Lower bounds from smaller clusters, for charges (−2, −2, +3, +2, −1) of masses (10, 3, 2, 1, 1) in a plane

Five point charges move in a continuous plane, with H = Σ pᵢ²/2mᵢ + Σᵢ<ⱼ qᵢqⱼ/rᵢⱼ and ħ = 1. Particles 1 to 5 have charges −2, −2, +3, +2, −1 and masses 10, 3, 2, 1, 1. E is the bottom of the spectrum, at zero total momentum. Labels such as 13 name groups of particles. Bound E by splitting H.

Bounds are rounded outwards (lower ones down, upper ones up). Gaps, and percentages of them, come from the printed numbers.

If H is split into pieces, E is at least the sum of their ground energies. An attraction −g/r with kinetic energy νk²/2, where the momentum k is conjugate to the separation, has the ground energy −2g²/ν. An isolated pair has ν = 1/mᵢ + 1/mⱼ:
attracting pairs | g | ν | energy alone
13 | 6 | 0.6 | −120
14 | 4 | 1.1 | −29.09
23 | 6 | 5/6 | −86.4
24 | 4 | 4/3 | −24
35 | 3 | 1.5 | −12
45 | 2 | 2 | −4

Drop the repulsions (12, 15, 25, 34) and divide each particle's kinetic energy equally among its attractions. Rounded down, the pairs get ν₁₃ = 0.2166; ν₁₄ = 0.3833; ν₂₃ = 1/3; ν₂₄ = 0.5; ν₃₅ = 2/3; ν₄₅ = 5/6, so E ≥ −2[36/0.2166 + 16/0.3833 + 36/(1/3) + 16/0.5 + 9/(2/3) + 4/(5/6)] ≥ −732.50. Better, particle 1 gives all to 13; 2 gives all to 23; 3 gives 0.73 to 13 and 0.27 to 23; 4 gives 0.5 to 14 and 0.5 to 24; 5 gives 0.6 to 35 and 0.4 to 45. Then ν₁₃ = 0.465; ν₁₄ = ν₂₄ = 0.5; ν₂₃ = 0.4683; ν₃₅ = 0.6; ν₄₅ = 0.4, and E ≥ −2[36/0.465 + 2 × 16/0.5 + 36/0.4683 + 9/0.6 + 4/0.4] ≥ −486.59.

At zero total momentum p₁ can be eliminated, and any combination Σcₙpₙ with cⱼ − cᵢ = 1 (and c₁ = 0) is conjugate to the separation of i and j. A semidefinite program picks
k₁₃ = 0.45p₂ + p₃ + 0.242p₄ + 0.309p₅, ν₁₃ = 0.512
k₁₄ = 0.151p₂ + 0.071p₃ + p₄ + 0.174p₅, ν₁₄ = 0.632
k₂₃ = −0.652p₂ + 0.348p₃ − 0.174p₄ − 0.065p₅, ν₂₃ = 0.643
k₂₄ = −0.248p₂ − 0.053p₃ + 0.752p₄ + 0.048p₅, ν₂₄ = 0.672
k₃₅ = −0.004p₂ − 0.07p₃ + 0.036p₄ + 0.93p₅, ν₃₅ = 0.801
k₄₅ = −0.009p₂ + 0.006p₃ − 0.243p₄ + 0.757p₅, ν₄₅ = 0.582
To three decimals, Σνk² is 0.433p₂² + 0.599p₃² + 1.097p₄² + 1.099p₅² + 0.201p₂·p₃ + 0.2p₂·p₄ + 0.2p₂·p₅ + 0.2p₃·p₄ + 0.201p₃·p₅ + 0.199p₄·p₅, and twice the kinetic energy is 0.433p₂² + 0.6p₃² + 1.1p₄² + 1.1p₅² + 0.2p₂·p₃ + 0.2p₂·p₄ + 0.2p₂·p₅ + 0.2p₃·p₄ + 0.2p₃·p₅ + 0.2p₄·p₅. Unrounded, the latter minus the former is positive semidefinite. So E ≥ −2[36/0.512 + 16/0.632 + 36/0.643 + 16/0.672 + 9/0.801 + 4/0.582] ≥ −387.07.

A triple can also keep part of a repulsion. Each takes a positive part of the kinetic form, which fixes its three ν (rounded here, with their shares of the isolated values; the rest of each is spent in triples that lack that pair). Its energy is at least inf (hφ)/φ for its Hamiltonian h and any φ > 0 (Barta). Here log φ is a polynomial of 255 terms in compactified distances, and Bernstein expansions verify the infimum. With optimized shares:
134: potential −2.22/r₁₃ − 4/r₁₄ + 3.66/r₃₄, with ν₁₃ = 0.2119 (35%), ν₁₄ = 0.6465 (59%), ν₃₄ = 0.4728 (32%). Its pair 14 alone would have −49.50, and the triple is above −50.237.
234: potential −1.44/r₂₃ − 3.04/r₂₄ + 2.34/r₃₄, with ν₂₃ = 0.1935 (23%), ν₂₄ = 0.6705 (50%), ν₃₄ = 0.2373 (16%). Its pair 24 alone would have −27.57, and the triple is above −27.999.
123: potential −3.06/r₁₃ − 4.44/r₂₃ + 4/r₁₂, with ν₁₃ = 0.3086 (51%), ν₂₃ = 0.5713 (69%), ν₁₂ = 0.1355 (31%). Its pair 23 alone would have −69.01, and the triple is above −76.909, by a smaller φ of 107 terms.
135: potential −0.72/r₁₃ − 2.61/r₃₅ + 2/r₁₅, with ν₁₃ = 0.07352 (12%), ν₃₅ = 0.85060 (57%), ν₁₅ = 0.51716 (47%). Its pair 35 alone would have −16.02, and the triple is above −16.312.
235: potential −0.12/r₂₃ − 0.39/r₃₅ + 0.3/r₂₅, with ν₂₃ = 0.01569 (1.9%), ν₃₅ = 0.14587 (9.7%), ν₂₅ = 0.08687 (6.5%). Its pair 35 alone would have −2.085, and the triple is above −2.120.
245: potential −0.96/r₂₄ − 2/r₄₅ + 1.7/r₂₅, with ν₂₄ = 0.2464 (18%), ν₄₅ = 0.8779 (44%), ν₂₅ = 0.2531 (19%). Its pair 45 alone would have −9.113, and the triple is above −9.272.
No attraction goes to 124, 145 or 345. So E ≥ −50.237 − 27.999 − 76.909 − 16.312 − 2.120 − 9.272 ≥ −182.85.

From above, 300 correlated Gaussians give E ≤ −160.03, in ball arithmetic. Relative to that energy:
pieces | E ≥ | gap | seconds
pairs, equal shares | −732.50 | 358% | –
pairs, tuned shares | −486.59 | 204% | –
pairs, mixed momenta | −387.07 | 142% | 0.09
triples | −182.85 | 14% | 400
Thus −182.85 ≤ E ≤ −160.03, from the row for triples. Triples close 90% of the gap that pairs leave.

The rest is uncertified. The triples' own trial energies add up to −178.46, so up to about 19% of their gap comes from bounding them, and the rest from the splitting. With the repulsions dropped, the best triples would give about −368. In the Gaussian state the repulsion is 56.8 (12), 6.16 (15), 5.92 (25) and 43.4 (34), or 49% of the pairs' gap of 227.04. Each triple's mean in that state exceeds its bound. The last column is the loss, relative to |E|, of the best splitting without that triple and its copies.
triple | mean | excess, over all copies | loss without it
134 | −44.458 | 5.779 | 14%
234 | −23.222 | 4.777 | 9.6%
123 | −69.824 | 7.085 | 45%
135 | −14.334 | 1.978 | 3.0%
235 | −1.625 | 0.495 | under 0.5%
245 | −6.568 | 2.704 | 1.8%

The relaxations' optimal ⟨1/r⟩, beside the Gaussian state's:
pairs | coupling | pairs' optimum | triples' optimum | Gaussians
12 | +4 | dropped | 11 | 14.2
13 | −6 | 46.9 | 32 | 36.5
14 | −4 | 25.3 | 13 | 8.51
15 | +2 | dropped | 4.1 | 3.08
23 | −6 | 37.3 | 22 | 20.9
24 | −4 | 23.8 | 13 | 9.41
25 | +2 | dropped | 3.2 | 2.96
34 | +6 | dropped | 6.2 | 7.23
35 | −3 | 15.0 | 6.5 | 3.16
45 | −2 | 13.7 | 5.7 | 3.36